Band minimum with Rashba spin–orbit coupling, in a hexagonal lattice with plane group p3m1

A spin-½ particle in the infinite plane has H = p² + p₁σy − p₂σx + V, where p₁ and p₂ are the components of −i∇ along ∇x and across it (on the side of ∇y), and

V = 0.1 C₁ + 0.1 C₂
C₁ = cos x + cos y + cos(x − y)
C₂ = sin x − sin y − sin(x − y)

The coordinates are the phases bᵢ·r of the cell's reciprocal basis, so ∇² = ∂x² + ∂x∂y + ∂y², with energies in units of ħ²b₁²/2m. Reciprocal vectors G = (h, j) have integer entries, and |G|² = h² + hj + j². Bound its least energy E₁ over all Bloch vectors.

Bounds are rounded outwards (lower ones down, upper ones up), and squared distances are rounded up. Percentages come from the printed numbers.

Term by term V ≥ −(0.1×3 + 0.1×3) = −0.6, and subdividing the cell proves V ≥ v = −0.41. First bound E₀, the least energy of p² + V, whose eigenfunction is positive and so fully symmetric.

function | t = p² | mean square
f₁ = 1 | 0 | 1
f₂ = cos x + cos y + cos(x − y) | 1 | 3/2
f₃ = sin x − sin y − sin(x − y) | 1 | 3/2
f₄ = cos(2x − y) + cos(x − 2y) + cos(x + y) | 3 | 3/2
f₅ = cos 2x + cos 2y + cos(2x − 2y) | 4 | 3/2
f₆ = sin 2x − sin 2y − sin(2x − 2y) | 4 | 3/2

C₁f₁ = f₂
C₂f₁ = f₃
Vf₁ = 0.1 f₂ + 0.1 f₃
C₁f₂ = (3/2) f₁ + f₂ + f₄ + (1/2) f₅
C₂f₂ = −f₃ + (1/2) f₆
Vf₂ = 0.15 f₁ + 0.1 f₂ − 0.1 f₃ + 0.1 f₄ + 0.05 f₅ + 0.05 f₆

Orthogonal to f₁ and f₂, p² + V ≥ t + v ≥ 1 − 0.41 = 0.59. So E = −0.042 is a lower bound if the Schur complement of p² + V − E on f₁ and f₂ is nonnegative. Each other function lowers that by at most the product of its couplings over t + v − E, which leaves [[a, b], [b, c]], with
a = 0.042 − 0.015/0.632 ≥ 0.0182
c = 1.713 − 0.015/0.632 − 0.015/2.632 − 0.0075/3.632 ≥ 1.6815
|b| = |0.15 + 0.015/0.632| ≤ 0.1738
As a > 0 and ac ≥ b², E₀ ≥ −0.042. From above, f₁ + u f₂ has energy (0.3 u + 1.65 u²)/(1 + 1.5 u²), and u = −0.09 gives E₀ ≤ −0.013. More functions give −0.0328 ≤ E₀ ≤ −0.0327.

Without V the least energy is min [p² − |p|] = −0.25, so E₁ ≥ −0.660. Multiplying the minimizing spinor plane wave by that eigenfunction gives E₁ ≤ E₀ − 0.25 ≤ −0.282. Completing squares, H = (p₁ + 0.5σy)² + (p₂ − 0.5σx)² − 0.5 + V. A gauge field, even a matrix one, can't bring the kinetic energy below that of the spinor's modulus, so this diamagnetic inequality gives E₁ ≥ E₀ − 0.5 ≥ −0.533. Or give a share s of p² to the spin terms and the rest to V, and add the two parts' least energies. These rows include the best of s = 0.1, 0.2, …, 0.9:

s | spin part ≥ | lattice part ≥ | E₁ ≥
0.6 | −0.417 | −0.086 | −0.503
0.8 | −0.313 | −0.154 | −0.467

V's symmetries, with the spin turned to match, and time reversal leave 1/12 of the zone, a triangle with corners Γ = (0, 0), M = (1/2, 0) and K = (1/3, 1/3). Keep 74 spinor waves, and use H ≥ p² − |p| − 0.41 on the rest, with |p| ≥ |G| − max |k|, in a Schur complement at energy 0.4, to get a lower matrix. Cut the domain into cells, and let μ be the lower matrix's least eigenvalue at k, which is at most the lowest band there. For any point c, μ − |k − c|² is concave in k, so its least value at the corners bounds the whole cell. With rounded entries, eight triangles give E₁ ≥ −0.333:

corners | μ there | c | squared distance to c | least difference
Γ, M, (1/6, 1/6) | −0.195, −0.315, −0.285 | (0.37, 0) | 0.137, 0.017, 0.036 | −0.332
(1/6, 1/6), (1/3, 1/12), (1/4, 1/4) | −0.285, −0.308, −0.320 | (0.27, 0.21) | 0.018, 0.013, 0.002 | −0.322
(1/4, 1/4), (1/3, 1/12), (1/3, 5/24) | −0.320, −0.308, −0.324 | (0.32, 0.21) | 0.004, 0.015, 0.001 | −0.325
(1/4, 1/4), (1/3, 5/24), K | −0.320, −0.324, −0.331 | (0.32, 0.3) | 0.011, 0.008, 0.002 | −0.333
(1/3, 1/12), (5/12, 1/6), (1/3, 5/24) | −0.308, −0.324, −0.324 | (0.38, 0.19) | 0.019, 0.002, 0.002 | −0.327
(1/3, 1/12), M, (5/12, 1/6) | −0.308, −0.315, −0.324 | (0.44, 0.12) | 0.017, 0.011, 0.002 | −0.326
(1/3, 5/24), (3/8, 1/4), K | −0.324, −0.329, −0.331 | (0.33, 0.3) | 0.009, 0.003, 0.002 | −0.333
(1/3, 5/24), (5/12, 1/6), (3/8, 1/4) | −0.324, −0.324, −0.329 | (0.37, 0.25) | 0.005, 0.006, 0.001 | −0.330

Ritz's value at K gives E₁ ≤ −0.330333. The slack is the distance to the best upper bound, as a share of E₀ − E₁ ≈ 0.298. Now bisect the worst cell repeatedly, each half keeping its parent's bound if that is better. Here the corner values and distances aren't rounded.

method | E₁ ≥ | slack | time
diamagnetic | −0.533 | 68% | –
sharing, s = 0.8 | −0.467 | 46% | –
one triangle | −0.361 | 10% | 5 ms
eight triangles | −0.3318 | 0.49% | 60 ms
30 triangles | −0.330335 | 0.00067% | 0.2 s

So −0.330335 ≤ E₁ ≤ −0.330333. At Γ the band is at least −0.195, so the minimum isn't there. The spin terms gain between 1.19 and 1.20 times what they do without V. At other couplings:

spin–orbit terms times | E₀ − E₁ | without V | a near-best k
0.5 | [0.068, 0.069] | 0.063 | (0.15, 0.15)
1 | [0.297, 0.298] | 0.250 | (0.33, 0.33)
1.5 | [0.643, 0.644] | 0.563 | (0.16, 0.16)